Lattice gas on the square bilayer, with V₁, V₁′, W₁ and W₂

The infinite square bilayer consists of the integer points (x, y, z) with z = 0 or 1, with metric R² = x² + y² + z². Each site has an occupation n = 0 or 1, and H = Σ V nᵢnⱼ + Σ W nᵢnⱼnₖ, counting each pair once, with couplings labelled by symmetry class. W₁ acts on every image of the right triangle (0,0,0), (1,0,0), (0,0,1) (4 per site). W₂ acts on every image of the right triangle (0,0,0), (1,0,0), (0,1,0) (4 per site).

class | R² | example | pairs per site
1 | 1 | (0,0,0) to (1,0,0), Δz = 0 | 2
1′ | 1 | (0,0,0) to (0,0,1), Δz = ±1 | 1/2

Bound the least energy per site E₀ at each density θ from 0 to 1, for (V₁, V₁′, W₁, W₂) = (8, 5, −2, 1), (5, 1, 1, −1), (3, −1, 1, −1), (12, 13, 3, 2) and (−4, 2, 1, 1).

With spatial averages θ = ⟨n⟩, P = ⟨nᵢnⱼ⟩ and T = ⟨nᵢnⱼnₖ⟩, the energy per site is E = 2V₁P₁ + (1/2)V₁′P₁′ + 4W₁T₁ + 4W₂T₂. An inequality that holds in every state of a small cluster can be averaged over all the cluster's symmetry images. That makes it a linear constraint on these moments in any configuration, periodic or not. Below, a, b, c, … are the values on a cluster's sites, in order, and brackets give the classes of their pairs. Coexisting domains of two structures attain the chord between their points (θ, E). Kanamori's method proves a chord to be E₀ by writing E minus the chord as a sum of nonnegative terms.

For (8, 5, −2, 1), E = 16P₁ + (5/2)P₁′ − 8T₁ + 4T₂. A search of periodic cells suggests these structures, with moments (θ, P₁, P₁′, T₁, T₂):
I: the empty lattice; (0, 0, 0, 0, 0); E = 0
II: particles only where x + y + z ≡ 0 mod 2 (4-site cell); (1/2, 0, 0, 0, 0); E = 0
III: vacancies only at (0,0,0), (0,0,1), with periods (2,0,0), (0,2,0) (8-site cell); (3/4, 1/2, 3/4, 1/2, 1/4); E = 55/8
IV: the full lattice; (1, 1, 1, 1, 1); E = 29/2

On the right triangle a (0,0,0), b (1,0,0), c (0,0,1) [ab in class 1; abc in T₁], L₁ = ⟨ab(1−c)⟩ = P₁ − T₁ ≥ 0.
Chord I–II is exact, as E = 8L₁ + 8P₁ + (5/2)P₁′ + 4T₂ ≥ 0.
On (0,0,0), (1,0,0) [in class 1], L₂ = ⟨(1−a)(1−b)⟩ = 1 − 2θ + P₁ ≥ 0.
On the tetrahedron a (0,0,0), b (1,0,0), c (0,1,0), d (0,0,1) [ad in class 1′; abc in T₂; abd, acd in T₁], L₃ = ⟨abc(1−d) + ad(1−b)(1−c)⟩ = P₁′ − 2T₁ + T₂ ≥ 0.
On the square a (0,0,0), b (1,0,0), c (0,1,0), d (1,1,0), add these lines, whose means follow the arrows:
  −(a + b + c + d) → −4θ
  abc + abd + acd + bcd → 4T₂
Over 2⁴ states the least sum is −2, so L₄ = 1 − 2θ + 2T₂ ≥ 0.
Chord II–III is exact, as E − ((55/2)θ − 55/4) = 3L₁ + 13L₂ + (5/2)L₃ + (3/4)L₄ ≥ 0.
On (0,0,0), (0,0,1) [in class 1′], L₅ = ⟨b(1−a)⟩ = θ − P₁′ ≥ 0.
Chord III–IV is exact, as E − ((61/2)θ − 16) = 16L₂ + 4L₃ + (3/2)L₅ ≥ 0.

So at chemical potential μ the ground state has θ = 1/2 for 0 < μ < 55/2 and θ = 3/4 for 55/2 < μ < 61/2. A linear program at fixed θ also bounds E₀, starting from the range that the one-site moment leaves each term alone (Fréchet's inequalities). The table gives its bound at the θ of II and III as larger clusters are admitted, and the worst gap there, relative to the 33/8 by which II beats a random arrangement with the same θ, which has E = 33/8.

θ | 1/2 | 3/4 | gap
each term alone (Fréchet) | −4 | 17/4 | 97%
plus L on ≤ 3 sites | 0 | 25/4 | 15%
plus L on ≤ 4 sites | 0 | 55/8 | 0

For (5, 1, 1, −1), E = 10P₁ + (1/2)P₁′ + 4T₁ − 4T₂. The candidates are:
I: θ = 0, E = 0
II: θ = 1/2, E = 0
V: vacancies only at (0,0,0), with periods (1,1,0), (1,−1,0) (4-site cell); (3/4, 1/2, 1/2, 1/4, 1/2); E = 17/4
IV: θ = 1, E = 21/2

On (0,0,0), (1,0,0), (0,1,0) [ab, ac in class 1; abc in T₂], ⟨ab(1−c) + ac(1−b)⟩ = 2P₁ − 2T₂, so L₆ = P₁ − T₂ ≥ 0.
Chord I–II is exact, as E = 4L₆ + 6P₁ + (1/2)P₁′ + 4T₁ ≥ 0.
On the sites of L₅, L₇ = ⟨(1−a)(1−b)⟩ = 1 − 2θ + P₁′ ≥ 0.
On the square a (0,0,0), b (1,0,0), c (0,0,1), d (1,0,1), add:
  −(a + b + c + d) → −4θ
  abc + abd + acd + bcd → 4T₁
Over 2⁴ states the least sum is −2, so L₈ = 1 − 2θ + 2T₁ ≥ 0.
Chord II–V is exact, as E − (17θ − 17/2) = 6L₂ + 4L₆ + (1/2)L₇ + 2L₈ ≥ 0.
On (0,0,0), (1,0,0), (0,0,1) [ab in class 1; ac in 1′; abc in T₁], L₉ = ⟨a(1−b)(1−c)⟩ = θ − P₁ − P₁′ + T₁ ≥ 0.
Chord V–IV is exact, as E − (25θ − 29/2) = 10L₂ + 4L₆ + (9/2)L₇ + 4L₉ ≥ 0.
So θ = 1/2 for 0 < μ < 17 and θ = 3/4 for 17 < μ < 25. At θ = 1/2 the linear program's bound, with Fréchet's inequalities always kept, drops from 0 to −2 without L₆. No other single L matters there.

For (3, −1, 1, −1), E = 6P₁ − (1/2)P₁′ + 4T₁ − 4T₂. The candidates are:
I: θ = 0, E = 0
VI: particles only where x + y ≡ 0 mod 2 (4-site cell); (1/2, 0, 1/2, 0, 0); E = −1/4
V: θ = 3/4, E = 7/4
IV: θ = 1, E = 11/2

Chord I–VI is exact, as E + (1/2)θ = (1/2)L₅ + 4L₆ + 2P₁ + 4T₁ ≥ 0.
Chord VI–V is exact, as E − (8θ − 17/4) = (5/2)L₂ + 4L₆ + (7/4)L₈ + (1/2)L₉ ≥ 0.
Chord V–IV is exact, as E − (15θ − 19/2) = 6L₂ + 4L₆ + (7/2)L₇ + 4L₉ ≥ 0.
So θ = 1/2 for −1/2 < μ < 8 and θ = 3/4 for 8 < μ < 15. At θ = 1/2 the linear program's bound drops from −1/4 to −9/4 without L₆. No other single L matters there.

For (12, 13, 3, 2), E = 24P₁ + (13/2)P₁′ + 12T₁ + 8T₂. The candidates are:
I: θ = 0, E = 0
II: θ = 1/2, E = 0
VII: vacancies only at (0,0,0), (1,1,1), with periods (2,0,0), (0,2,0) (8-site cell); (3/4, 1/2, 1/2, 1/4, 1/4); E = 81/4
IV: θ = 1, E = 101/2

Chord I–II is exact, as E = 24P₁ + (13/2)P₁′ + 12T₁ + 8T₂ ≥ 0.
Chord II–VII is exact, as E − (81θ − 81/2) = 24L₂ + 4L₄ + (13/2)L₇ + 6L₈ ≥ 0.
On the sites of L₆, L₁₀ = ⟨a(1−b)(1−c)⟩ = θ − 2P₁ + T₂ ≥ 0.
Chord VII–IV is exact, as E − (121θ − 141/2) = 52L₂ + (37/2)L₇ + 12L₉ + 8L₁₀ ≥ 0.
So θ = 1/2 for 0 < μ < 81 and θ = 3/4 for 81 < μ < 121.

For (−4, 2, 1, 1), E = −8P₁ + P₁′ + 4T₁ + 4T₂. The candidates are:
I: θ = 0, E = 0
VIII: particles only where z ≡ 1 mod 2 (2-site cell); (1/2, 1/2, 0, 0, 1/2); E = −2
VII: θ = 3/4, E = −3/2
IV: θ = 1, E = 1

Chord I–VIII is exact, as E + 4θ = 4L₁₀ + P₁′ + 4T₁ ≥ 0.
Chord VIII–VII is exact, as E − (2θ − 3) = L₇ + 2L₈ + 4L₁₀ ≥ 0.
Chord VII–IV is exact, as E − (10θ − 9) = 4L₂ + 5L₇ + 4L₉ + 4L₁₀ ≥ 0.
So θ = 1/2 for −4 < μ < 2 and θ = 3/4 for 2 < μ < 10. At θ = 1/2 the linear program's bound drops from −2 to −4 without L₁₀. No other single L matters there.

The searches whose results were kept took 0.9 s.